A lower bound worked in full for cyclopropenethione (C₃H₂S), (4e, 4o)

The model geometry is planar C2v, with these bond lengths in Å: C1–S 1.62; C1–C2, C1–C3 1.43; C2–C3 1.33; C2–H1, C3–H2 1.09. Angle: H1–C2–C1 151°. H is the Coulomb Hamiltonian of 4 electrons in the 4 natural orbitals of a ¹A₁ CASSCF/def2-SVP solution, with 16 inner orbitals (10 a₁, 1 b₁, 5 b₂) kept full.

Orbitals (C2v labels; main atomic weights):
1 (b₁): π(C–S, C–C); C1 2p 41%, S 3p 31%
2 (b₁): π(C2–C3); C2/C3 2p 59%, S 3p 40%
3 (a₂): π*(C2–C3); C2/C3 2p 100%
4 (b₁): π*(C–S, C–C); C1 2p 55%, S 3p 29%

With E_pq = Σ_σ a†_pσ a_qσ, and leaving out the constant energy of the nuclei and inner orbitals, H = Σ h_pq E_pq + ½ Σ (pq|rs)(E_pq E_rs − δ_qr E_ps). The integrals below, rounded to whole millihartrees (mEh), define this finite model, whose lower bounds say nothing about the continuum. Those not related to them by permutation symmetry are zero.
h₁₁ = −1410, h₂₂ = −1231, h₃₃ = −1016, h₄₄ = −1043, h₁₂ = −89, h₁₄ = 107, h₂₄ = −14
(11|11) = 364, (22|22) = 327, (33|33) = 498, (44|44) = 402, (11|22) = 317, (11|33) = 314, (11|44) = 369, (22|33) = 351, (22|44) = 308, (33|44) = 277
(12|12) = 96, (13|13) = 42, (14|14) = 84, (23|23) = 84, (24|24) = 61, (34|34) = 18
(11|12) = −5, (11|14) = −53, (11|24) = 2, (12|14) = −12, (12|22) = 23, (12|24) = 67, (12|33) = 120, (12|44) = −34, (13|23) = 59, (13|34) = 25, (14|22) = 5, (14|24) = −28, (14|33) = −12, (14|44) = −57, (22|24) = 12, (23|34) = 37, (24|33) = 85, (24|44) = −20

Enclose its lowest singlet energy E by a trial state and a certificate short enough to check.

Energy bounds are rounded outwards (lower ones down, upper ones up), and floors on eigenvalues and the certificate's constant are rounded down. Gaps come from the printed energies.

The determinant Φ with occupations |2200⟩ has E₀ = 2h₁₁ + 2h₂₂ + (11|11) + (22|22) + 4(11|22) − 2(12|12) = −3515. These orthogonal functions have its spin:
E₃₂²Φ/2, with coupling to Φ (23|23) = 84, lies −2h₂₂ + 2h₃₃ − (22|22) + (33|33) − 4(11|22) + 4(11|33) + 2(12|12) − 2(13|13) = 697 above it
E₃₁E₃₂Φ, with squared norm 2 and coupling to Φ 2(13|23) = 118
E₄₁²Φ/2, with coupling to Φ (14|14) = 84
E₄₁E₄₂Φ, with squared norm 2 and coupling to Φ 2(14|24) = −56
E₄₂²Φ/2, with coupling to Φ (24|24) = 61
On Φ and these, H − E₀ has the lower triangle [0; 84, 697; 118, −174, 1914; 84, 0, 0, 806; −56, 0, 36, 212, 1624; 61, 18, 0, 96, 268, 683]. The coefficients 1, −0.13, −0.07, −0.1, 0.06, −0.09 give E ≤ −3515 − 39.0218/1.052 ≤ −3552.09. Full CI, which is numerically exact, gives E ≤ −3555.255, so the correlation energy E₀ − E is 40.255 mEh.

On 4 electrons, H is a sum over pairs of K = (h + h′)/3 + v, where h and h′ act on the pair's two electrons and v is their repulsion. A singlet has on average 3 singlet and 3 triplet pairs. Each costs at least K's lowest eigenvalue for its spin (the D condition). The normalized pair 11 has 2×(−1410)/3 + 364 = −576.0, and 12 has (−1410 − 1231)/3 + 317 ± 96. Here are K's blocks, as rounded lower triangles, each with a floor on its eigenvalues that was proved by exact elimination.
Singlet 11, 12, 14, 22, 24, 33, 44: [−576.0; −49.0, −467.3; −24.5, −14.7, −364.7; 96.0, −9.4, 94.8, −493.7; −17.0, 107.7, −91.7, 10.4, −389.0; 42.0, 83.4, 35.4, 84.0, 52.3, −179.3; 84.0, −39.6, −30.2, 61.0, −34.9, 18.0, −293.3] ≥ −668.4
Singlet 13, 23, 34: [−452.7; 149.3, −314.0; 48.7, 117.3, −391.3] ≥ −552.3
Triplet 12, 14, 24: [−659.3; 9.3, −532.7; 26.3, −35.7, −511.0] ≥ −665.8
Triplet 13, 23, 34: [−536.7; 31.3, −482.0; 1.3, −43.3, −427.3] ≥ −554.3
So E ≥ −3×668.4 − 3×665.8 = −4002.6, a gap of 1111% of the correlation energy.

Holes give the Q condition. The full shell has the Fock elements F₁₁ = −1410 + 364 + 2×317 − 96 + 2×314 − 42 + 2×369 − 84 = 732, F₂₂ = −1231 + 327 + 2×317 − 96 + 2×351 − 84 + 2×308 − 61 = 807, F₃₃ = −1016 + 498 + 2×314 − 42 + 2×351 − 84 + 2×277 − 18 = 1222, F₄₄ = −1043 + 402 + 2×369 − 84 + 2×308 − 61 + 2×277 − 18 = 1104, F₁₂ = 70, F₁₄ = −109 and F₂₄ = 127, and the energy tr(h + F) = −835. Its 4 holes have −F for h and the same repulsion, and form 3 singlet and 3 triplet pairs.
Singlet 11, 12, 14, 22, 24, 33, 44: [−124.0; −40.1, −100.0; −23.6, −52.3, −159.0; 96.0, −0.5, 94.8, −211.0; −17.0, 108.3, −85.3, −42.9, −268.0; 42.0, 83.4, 35.4, 84.0, 52.3, −316.7; 84.0, −39.6, −29.2, 61.0, −88.2, 18.0, −334.0] ≥ −443.8
Singlet 13, 23, 34: [−295.3; 155.7, −241.3; 49.3, 79.7, −480.3] ≥ −504.5
Triplet 12, 14, 24: [−292.0; −28.3, −327.0; 25.7, −29.3, −390.0] ≥ −403.5
Triplet 13, 23, 34: [−379.3; 37.7, −409.3; 0.7, −5.7, −516.3] ≥ −516.7
So E ≥ −835 − 3×504.5 − 3×516.7 = −3898.6, a gap of 853%.

Subtracting squares first does better. Let γ_pq = ⟨E_pq⟩ and Γ_pq,rs = Σ_στ ⟨a†_pσ a†_qτ a_sτ a_rσ⟩ = Γ_qp,sr = Γ_rs,pq in a real state, so that ⟨H⟩ = Σ h_pq γ_pq + ½ Σ (pr|qs) Γ_pq,rs. ‖B‖² is ⟨B†B⟩ summed over any spin components, P†_pq = a†_p↑a†_q↓ + a†_q↑a†_p↓ (one term if p = q), T†_pq creates a normalized triplet pair, and σ_pq = a†_p σ a_q with Pauli's matrices.
s₁ = ‖P†₁₂ + 0.55P†₂₂ + 0.29P†₃₃ + 0.27P†₂₄‖² = 2.5324 − γ₁₁ − 1.3754γ₂₂ − 0.0841γ₃₃ − 0.0729γ₄₄ − 1.1γ₁₂ − 0.54γ₁₄ − 0.297γ₂₄ + Γ₁₂,₁₂ + Γ₁₂,₂₁ + 0.15125Γ₂₂,₂₂ + 0.0729Γ₂₄,₂₄ + 0.0729Γ₂₄,₄₂ + 0.04205Γ₃₃,₃₃ + 1.1Γ₁₂,₂₂ + 0.54Γ₁₂,₂₄ + 0.58Γ₁₂,₃₃ + 0.54Γ₁₂,₄₂ + 0.297Γ₂₂,₂₄ + 0.1595Γ₂₂,₃₃ + 0.1566Γ₂₄,₃₃
s₂ = ‖P†₁₁ + P†₂₂ + 0.24P†₄₄ + 0.22P†₃₃‖² = 2.106 − γ₁₁ − γ₂₂ − 0.0484γ₃₃ − 0.0576γ₄₄ + 0.5Γ₁₁,₁₁ + 0.5Γ₂₂,₂₂ + 0.0242Γ₃₃,₃₃ + 0.0288Γ₄₄,₄₄ + Γ₁₁,₂₂ + 0.22Γ₁₁,₃₃ + 0.24Γ₁₁,₄₄ + 0.22Γ₂₂,₃₃ + 0.24Γ₂₂,₄₄ + 0.0528Γ₃₃,₄₄
s₃ = ‖σ₁₂ + 0.64σ₂₂ − 0.4σ₄₄‖² = 4.2288γ₂₂ + 0.48γ₄₄ − 2Γ₁₂,₁₂ − Γ₁₂,₂₁ − 1.2288Γ₂₂,₂₂ + 0.512Γ₂₄,₂₄ + 1.024Γ₂₄,₄₂ − 0.48Γ₄₄,₄₄ − 3.84Γ₁₂,₂₂ + 0.8Γ₁₄,₂₄ + 1.6Γ₁₄,₄₂
s₄ = ‖P†₁₄ + 0.61P†₂₂ + 0.06P†₄₄‖² = 2.3757 − γ₁₁ − 0.3721γ₂₂ − 1.0036γ₄₄ − 0.12γ₁₄ + Γ₁₄,₁₄ + Γ₁₄,₄₁ + 0.18605Γ₂₂,₂₂ + 0.0018Γ₄₄,₄₄ + 1.22Γ₁₄,₂₂ + 0.12Γ₁₄,₄₄ + 0.0366Γ₂₂,₄₄
s₅ = ‖σ₁₄ − 0.56σ₂₂ − 0.12σ₄₁ + 0.07σ₄₂‖² = 0.0432γ₁₁ + 0.9555γ₂₂ + 3γ₄₄ − 0.0504γ₁₂ − 2.0288Γ₁₄,₁₄ − 1.0144Γ₁₄,₄₁ − 0.9408Γ₂₂,₂₂ − 0.0098Γ₂₄,₂₄ − 0.0049Γ₂₄,₄₂ + 0.72Γ₁₁,₄₄ + 1.9712Γ₁₂,₂₄ + 0.9856Γ₁₂,₄₂ − 0.42Γ₁₂,₄₄ + 0.0336Γ₁₄,₂₄ + 0.0168Γ₁₄,₄₂ + 0.2352Γ₂₂,₂₄
s₆ = ‖T†₁₃ + 0.94T†₂₃‖² = 5.6508 − 1.5γ₁₁ − 1.3254γ₂₂ − 2.8254γ₃₃ − 2.82γ₁₂ + 0.5Γ₁₃,₁₃ − 0.5Γ₁₃,₃₁ + 0.4418Γ₂₃,₂₃ − 0.4418Γ₂₃,₃₂ + 0.94Γ₁₃,₂₃ − 0.94Γ₁₃,₃₂
s₇ = ‖σ₁₄ + 0.45σ₂₁ − 0.15σ₄₁‖² = 0.675γ₁₁ + 3γ₄₄ − 0.405Γ₁₂,₁₂ − 0.2025Γ₁₂,₂₁ − 2.045Γ₁₄,₁₄ − 1.0225Γ₁₄,₄₁ − 2.7Γ₁₁,₂₄ + 0.9Γ₁₁,₄₄ + 0.27Γ₁₂,₁₄ + 0.135Γ₁₂,₄₁
s₈ = ‖P†₁₂ − 0.84P†₁₄ + 0.72P†₂₄ − 0.18P†₄₄‖² = 4.4804 − 1.7056γ₁₁ − 1.5184γ₂₂ − 1.2564γ₄₄ + 1.2096γ₁₂ − 1.7424γ₁₄ + 1.9392γ₂₄ + Γ₁₂,₁₂ + Γ₁₂,₂₁ + 0.7056Γ₁₄,₁₄ + 0.7056Γ₁₄,₄₁ + 0.5184Γ₂₄,₂₄ + 0.5184Γ₂₄,₄₂ + 0.0162Γ₄₄,₄₄ − 1.68Γ₁₂,₁₄ + 1.44Γ₁₂,₂₄ − 1.68Γ₁₂,₄₁ + 1.44Γ₁₂,₄₂ − 0.36Γ₁₂,₄₄ − 1.2096Γ₁₄,₂₄ − 1.2096Γ₁₄,₄₂ + 0.3024Γ₁₄,₄₄ − 0.2592Γ₂₄,₄₄
s₉ = ‖σ₄₄ + 0.41σ₁₂ − 0.02σ₂₂‖² = 0.5055γ₂₂ + 3γ₄₄ − 0.3362Γ₁₂,₁₂ − 0.1681Γ₁₂,₂₁ − 0.0012Γ₂₂,₂₂ + 0.04Γ₂₄,₂₄ + 0.08Γ₂₄,₄₂ − 3Γ₄₄,₄₄ + 0.0492Γ₁₂,₂₂ − 0.82Γ₁₄,₂₄ − 1.64Γ₁₄,₄₂
s₁₀ = ‖P†₂₂ − 0.85P†₂₄ − 0.35P†₁₂ + 0.07P†₃₃‖² = 2.6949 − 0.1225γ₁₁ − 1.845γ₂₂ − 0.0049γ₃₃ − 0.7225γ₄₄ + 0.7γ₁₂ − 0.595γ₁₄ + 1.7γ₂₄ + 0.1225Γ₁₂,₁₂ + 0.1225Γ₁₂,₂₁ + 0.5Γ₂₂,₂₂ + 0.7225Γ₂₄,₂₄ + 0.7225Γ₂₄,₄₂ + 0.00245Γ₃₃,₃₃ − 0.7Γ₁₂,₂₂ + 0.595Γ₁₂,₂₄ − 0.049Γ₁₂,₃₃ + 0.595Γ₁₂,₄₂ − 1.7Γ₂₂,₂₄ + 0.07Γ₂₂,₃₃ − 0.119Γ₂₄,₃₃

In ⟨H⟩ − 85s₁ − 88s₂ − 8.4s₃ − 106.6s₄ − 20s₅ − 50.9s₆ − 7s₇ − 18s₈ − 27.8s₉ − 19s₁₀, these coefficients change:
constant: −2.5324×85 − 2.106×88 − 2.3757×106.6 − 5.6508×50.9 − 4.4804×18 − 2.6949×19 ≥ −1073.31
γ₁₁: −1410 + 85 + 88 + 106.6 − 0.0432×20 + 1.5×50.9 − 0.675×7 + 1.7056×18 + 0.1225×19 ≈ −1026.61
γ₂₂: −1231 + 1.3754×85 + 88 − 4.2288×8.4 + 0.3721×106.6 − 0.9555×20 + 1.3254×50.9 + 1.5184×18 − 0.5055×27.8 + 1.845×19 ≈ −925.26
γ₃₃: −1016 + 0.0841×85 + 0.0484×88 + 2.8254×50.9 + 0.0049×19 ≈ −860.69
γ₄₄: −1043 + 0.0729×85 + 0.0576×88 − 0.48×8.4 + 1.0036×106.6 − 3×20 − 3×7 + 1.2564×18 − 3×27.8 + 0.7225×19 ≈ −1056.84
γ₁₂: −178 + 1.1×85 + 0.0504×20 + 2.82×50.9 − 1.2096×18 − 0.7×19 ≈ 24.97
γ₁₄: 214 + 0.54×85 + 0.12×106.6 + 1.7424×18 + 0.595×19 ≈ 315.36
γ₂₄: −28 + 0.297×85 − 1.9392×18 − 1.7×19 ≈ −69.96
Γ₁₁,₁₁: 182 − 0.5×88 = 138
Γ₁₂,₁₂: 317 − 85 + 2×8.4 + 0.405×7 − 18 + 0.3362×27.8 − 0.1225×19 ≈ 240.65
Γ₁₂,₂₁: 96 − 85 + 8.4 + 0.2025×7 − 18 + 0.1681×27.8 − 0.1225×19 ≈ 5.16
Γ₁₃,₁₃: 314 − 0.5×50.9 = 288.55
Γ₁₃,₃₁: 42 + 0.5×50.9 = 67.45
Γ₁₄,₁₄: 369 − 106.6 + 2.0288×20 + 2.045×7 − 0.7056×18 ≈ 304.59
Γ₁₄,₄₁: 84 − 106.6 + 1.0144×20 + 1.0225×7 − 0.7056×18 ≈ −7.86
Γ₂₂,₂₂: 163.5 − 0.15125×85 − 0.5×88 + 1.2288×8.4 − 0.18605×106.6 + 0.9408×20 + 0.0012×27.8 − 0.5×19 ≈ 106.48
Γ₂₃,₂₃: 351 − 0.4418×50.9 ≈ 328.51
Γ₂₃,₃₂: 84 + 0.4418×50.9 ≈ 106.49
Γ₂₄,₂₄: 308 − 0.0729×85 − 0.512×8.4 + 0.0098×20 − 0.5184×18 − 0.04×27.8 − 0.7225×19 ≈ 273.53
Γ₂₄,₄₂: 61 − 0.0729×85 − 1.024×8.4 + 0.0049×20 − 0.5184×18 − 0.08×27.8 − 0.7225×19 ≈ 21.02
Γ₃₃,₃₃: 249 − 0.04205×85 − 0.0242×88 − 0.00245×19 ≈ 243.25
Γ₄₄,₄₄: 201 − 0.0288×88 + 0.48×8.4 − 0.0018×106.6 − 0.0162×18 + 3×27.8 ≈ 285.41
Γ₁₁,₂₂: 96 − 88 = 8
Γ₁₁,₂₄: −24 + 2.7×7 = −5.1
Γ₁₁,₃₃: 42 − 0.22×88 = 22.64
Γ₁₁,₄₄: 84 − 0.24×88 − 0.72×20 − 0.9×7 = 42.18
Γ₁₂,₁₄: 4 − 0.27×7 + 1.68×18 = 32.35
Γ₁₂,₂₂: 46 − 1.1×85 + 3.84×8.4 − 0.0492×27.8 + 0.7×19 ≈ −3.31
Γ₁₂,₂₄: 134 − 0.54×85 − 1.9712×20 − 1.44×18 − 0.595×19 ≈ 11.45
Γ₁₂,₃₃: 118 − 0.58×85 + 0.049×19 ≈ 69.63
Γ₁₂,₄₁: −24 − 0.135×7 + 1.68×18 ≈ 5.3
Γ₁₂,₄₂: 10 − 0.54×85 − 0.9856×20 − 1.44×18 − 0.595×19 ≈ −92.84
Γ₁₂,₄₄: −56 + 0.42×20 + 0.36×18 = −41.12
Γ₁₃,₂₃: 240 − 0.94×50.9 ≈ 192.15
Γ₁₃,₃₂: 118 + 0.94×50.9 ≈ 165.85
Γ₁₄,₂₂: 134 − 1.22×106.6 ≈ 3.95
Γ₁₄,₂₄: −68 − 0.8×8.4 − 0.0336×20 + 1.2096×18 + 0.82×27.8 ≈ −30.82
Γ₁₄,₄₂: −56 − 1.6×8.4 − 0.0168×20 + 1.2096×18 + 1.64×27.8 ≈ −2.41
Γ₁₄,₄₄: −114 − 0.12×106.6 − 0.3024×18 ≈ −132.24
Γ₂₂,₂₄: 24 − 0.297×85 − 0.2352×20 + 1.7×19 ≈ 26.35
Γ₂₂,₃₃: 84 − 0.1595×85 − 0.22×88 − 0.07×19 ≈ 49.75
Γ₂₂,₄₄: 61 − 0.24×88 − 0.0366×106.6 ≈ 35.98
Γ₂₄,₃₃: 74 − 0.1566×85 + 0.119×19 = 62.95
Γ₂₄,₄₄: −40 + 0.2592×18 ≈ −35.33
Γ₃₃,₄₄: 18 − 0.0528×88 ≈ 13.35
Sharing each, unrounded, among its equal moments gives new integrals, and a new K.
Singlet 11, 12, 14, 22, 24, 33, 44: [−408.41; −1.18, −404.81; −0.62, 7.16, −397.75; 8.00, 3.54, 2.79, −403.88; −3.61, 11.87, −12.46, 2.14, −366.16; 22.64, 49.24, 35.36, 49.75, 44.51, −87.29; 42.18, −29.08, −19.17, 35.98, −41.48, 13.35, −133.73] ≥ −416.24
Singlet 13, 23, 34: [−273.10; 183.16, −160.32; 65.56, 110.34, −344.18] ≥ −414.20
Triplet 12, 14, 24: [−415.13; 1.87, −382.04; −0.42, −10.04, −408.19] ≥ −415.25
Triplet 13, 23, 34: [−408.00; 17.32, −373.29; −15.56, −36.34, −380.18] ≥ −415.24
So E ≥ −1073.31 − 3×416.24 − 3×415.25 = −3567.78, a gap of 31%, and with the short trial state −3567.78 ≤ E ≤ −3552.09.

What each square buys, with the weights optimized afresh each time:
square | E ≥ with those up to it | E ≥ with all but it
s₁ | −3872 | −3658.9
s₂ | −3764 | −3729.1
s₃ | −3686.1 | −3581.4
s₄ | −3668.1 | −3636.4
s₅ | −3649.0 | −3608.9
s₆ | −3623.4 | −3647.4
s₇ | −3603.4 | −3581.5
s₈ | −3589.2 | −3594.5
s₉ | −3581.1 | −3585.6
s₁₀ | −3565.9 | −3581.1

A semidefinite program over all squares of aa, a†a† and a†a (DQG) certifies −3556.609 (a gap of 3.4%, in 0.03 s). Adding T1 and T2′, the sums of two squares of cubic operators whose three-electron terms cancel, gives −3555.256 (exact but for rounding).